TM gap above band 1 of a centred rectangular photonic crystal of round rods, with plane group cm

Light in the plane of an infinite crystal obeys −∇²E = (2πν)² εE, for the field perpendicular to the plane, where ν is 1 over the vacuum wavelength. The cell is spanned by perpendicular vectors of lengths 1 and 1.25, with the extra translation (1/2, 1/2). With centres in fractional coordinates, ε = 12 in a disc of radius 0.1 centred at (0, 0.15); ε = 12 in discs of radius 0.07 centred at (0.2, 0.8) and (0.3, 0.3); and ε = 1 elsewhere. Bound max ν₁(k) and min ν₂(k) over the Brillouin zone.

Bounds, including that on |k|, are rounded outwards (lower ones down, upper ones up). So are the percentages that bound gap/midgap, which come from the printed bounds on ν.

Wave vectors are listed in the reciprocal basis, so exp(2πi G·r) is periodic for integers G = (h, j) with h + j even, and |G|² = h² + 0.64j². The discs fill f = 2×π×0.1²/1.25 ≈ 0.05027 and 4×π×0.07²/1.25 ≈ 0.04926 of the cell. So ε has mean 2.095 and Fourier coefficients 11 × Σ f F S, where F = 2J₁(x)/x at x = 2π|G| × radius, and S is the mean of exp(−2πi G·r) over the centres. These are the first few, with each entry calculated from unrounded values:

G | G² | x | F | S | coefficient
(1, 1) | 1.64 | 0.80, 0.56 | 0.921, 0.961 | 0.588 − 0.809i, 0.095 + 0.294i | 0.349 − 0.259i
(0, 2) | 2.56 | 1.01, 0.70 | 0.879, 0.939 | −0.309 − 0.951i, −0.809 + 0.588i | −0.562 − 0.163i
(2, 0) | 4 | 1.26, 0.88 | 0.815, 0.906 | 1, −0.809 | 0.053
(2, 2) | 6.56 | 1.61, 1.13 | 0.709, 0.850 | −0.309 − 0.951i, 0.655 − 0.476i | 0.180 − 0.592i
(1, 3) | 6.76 | 1.63, 1.14 | 0.702, 0.845 | −0.951 − 0.309i, −0.25 − 0.182i | −0.483 − 0.203i
(3, 1) | 9.64 | 1.95, 1.37 | 0.594, 0.784 | 0.588 − 0.809i, −0.25 − 0.769i | 0.087 − 0.593i
(0, 4) | 10.24 | 2.01, 1.41 | 0.573, 0.772 | −0.809 + 0.588i, 0.309 − 0.951i | −0.127 − 0.212i

Write [g] for a function's matrix in the kept plane waves. Ritz's method, with [ε], gives upper bounds. By Cauchy–Schwarz, multiplication by a positive g is at least the operator that is [1/g]⁻¹ on those waves and 0 on the rest. Apply that to g = c − ε, with a constant c > 12. The omitted waves then decouple and see ε = c. So replacing [ε] by c − [1/g]⁻¹ gives lower bounds, so long as each omitted wave has |k + G|² ≥ cν².

For example, at k = (1/2, 1/2) keep the two waves with |k + G|² = 0.41, the next having 1.69. The better standing wave puts 0.0995 + 0.0395 of its square in the discs, so ν₁² ≤ 0.41/(0.1390×12 + 0.8610×1), or ν₁ ≤ 0.403. For ν = 0.304, c ≈ 18.29, and the replacement's larger eigenvalue is c − 1/(0.1390×0.15898 + 0.8610×0.057837) ≈ 4.381, at most |k|²/ν² ≈ 4.436. So ν₁ ≥ 0.304 there.

Symmetry and time reversal leave 1/4 of the zone, a quadrilateral with corners Γ = (0, 0), (0, 1), (41/50, 0) and (9/50, 1). There |k| ≤ 0.820, so c = (least omitted |G| − 0.820)²/0.66², rounded down, serves up to ν = 0.66. Where a coarse search puts the edges:

waves | next G² | c | ν₁ at about (0.090, 1.000) | ν₂ at (1/2, 1/2) | time
17 | 9.64 | 11.9 | ≤ 0.450, no lower bound | ≤ 0.473, no lower bound | 5 ms
41 | 23.04 | 36.3 | [0.428, 0.441] | [0.448, 0.466] | 13 ms
131 | 66.56 | 123 | [0.4373, 0.4392] | [0.4608, 0.4627] | 82 ms
349 | 179.84 | 363 | [0.43862, 0.43897] | [0.46212, 0.46250] | 1.0 s

With 349 waves, the symmetry points and corners have:

k | vacuum ν² | ν₁ | ν₂
Γ | 0, 41/25 (×4) | [0.000, 0.001] | [0.617, 0.618]
(1/2, 1/2) | 0.41 (×2) | [0.377, 0.378] | [0.462, 0.463]
(0, 1) | 16/25 (×2) | [0.438, 0.439] | [0.536, 0.538]
(41/50, 0) | 0.67 (×3) | [0.437, 0.438] | [0.522, 0.524]

The quadratic form is convex in k. So on a triangle, the top Ritz value in the centre's lowest state is greatest at a corner, and bounds ν₁ from above. Five triangles give ν₁ ≤ 0.5079:

corners | its ν there
Γ, (0, 1), (9/50, 1) | 0.1582, 0.4965, 0.5079
Γ, (41/100, 0), (1/2, 1/2) | 0.0490, 0.2757, 0.4269
Γ, (1/2, 1/2), (9/100, 1/2) | 0.0494, 0.4268, 0.2756
(9/100, 1/2), (1/2, 1/2), (9/50, 1) | 0.3037, 0.3962, 0.4886
(41/100, 0), (41/50, 0), (1/2, 1/2) | 0.3039, 0.4901, 0.3966

For ν₂, take the lower-bound form, replace it by its tangent in k at the centre, and add a large penalty, of rank one, on its own lowest state there. The least eigenvalue is then at most ν₂², and concave in k, so it's least at a corner. Five triangles give ν₂ ≥ 0.4012:

corners | its ν there
Γ, (0, 1), (9/50, 1) | 0.5483, 0.4895, 0.4717
Γ, (1/4, 1/4), (9/100, 1/2) | 0.6083, 0.5628, 0.5682
Γ, (41/50, 0), (1/2, 1/2) | 0.5723, 0.4316, 0.4012
(9/100, 1/2), (1/2, 1/2), (9/50, 1) | 0.5570, 0.4094, 0.4798
(1/4, 1/4), (1/2, 1/2), (9/100, 1/2) | 0.5620, 0.4117, 0.5680

Now bisect the worst cell repeatedly, each half keeping its parent's bound if that is better.

triangles | max ν₁ ≤ | min ν₂ ≥ | gap/midgap ≥ | time
2 + 2 | 0.5308 | 0.3692 | not proved | 0.5 s
5 + 5 | 0.5079 | 0.4012 | not proved | 2.1 s
20 + 20 | 0.4552 | 0.4472 | not proved | 8.9 s
80 + 80 | 0.4392 | 0.4619 | 5.0% | 35 s
240 + 240 | 0.4390 | 0.4621 | 5.1% | 110 s

So 0.4390 < ν < 0.4621 has no TM mode. Conversely ν₁ ≥ 0.43862 at about (0.090, 1.000) and ν₂ ≤ 0.4625 at (1/2, 1/2), which encloses both edges and limits the ratio to 5.4%. Before rounding, the cutoff's uncertainty in those two levels makes up 96% of the enclosures' combined width. The Ritz states of ν₁ at about (0.113, 1.000) and ν₂ at (1/2, 1/2) hold 83% and 60% of their electric energy where ε = 12.

TE modes fill this gap: band 1 runs from 0 at Γ to above 0.659 at (0, 1).

With 143 waves and other sizes:

radius | max ν₁ | min ν₂
0.085, 0.055 | [0.484, 0.488] | [0.511, 0.515]
0.095, 0.065 | [0.451, 0.455] | [0.476, 0.480]
0.105, 0.075 | [0.422, 0.426] | [0.443, 0.447]
0.115, 0.085 | [0.398, 0.401] | [0.414, 0.418]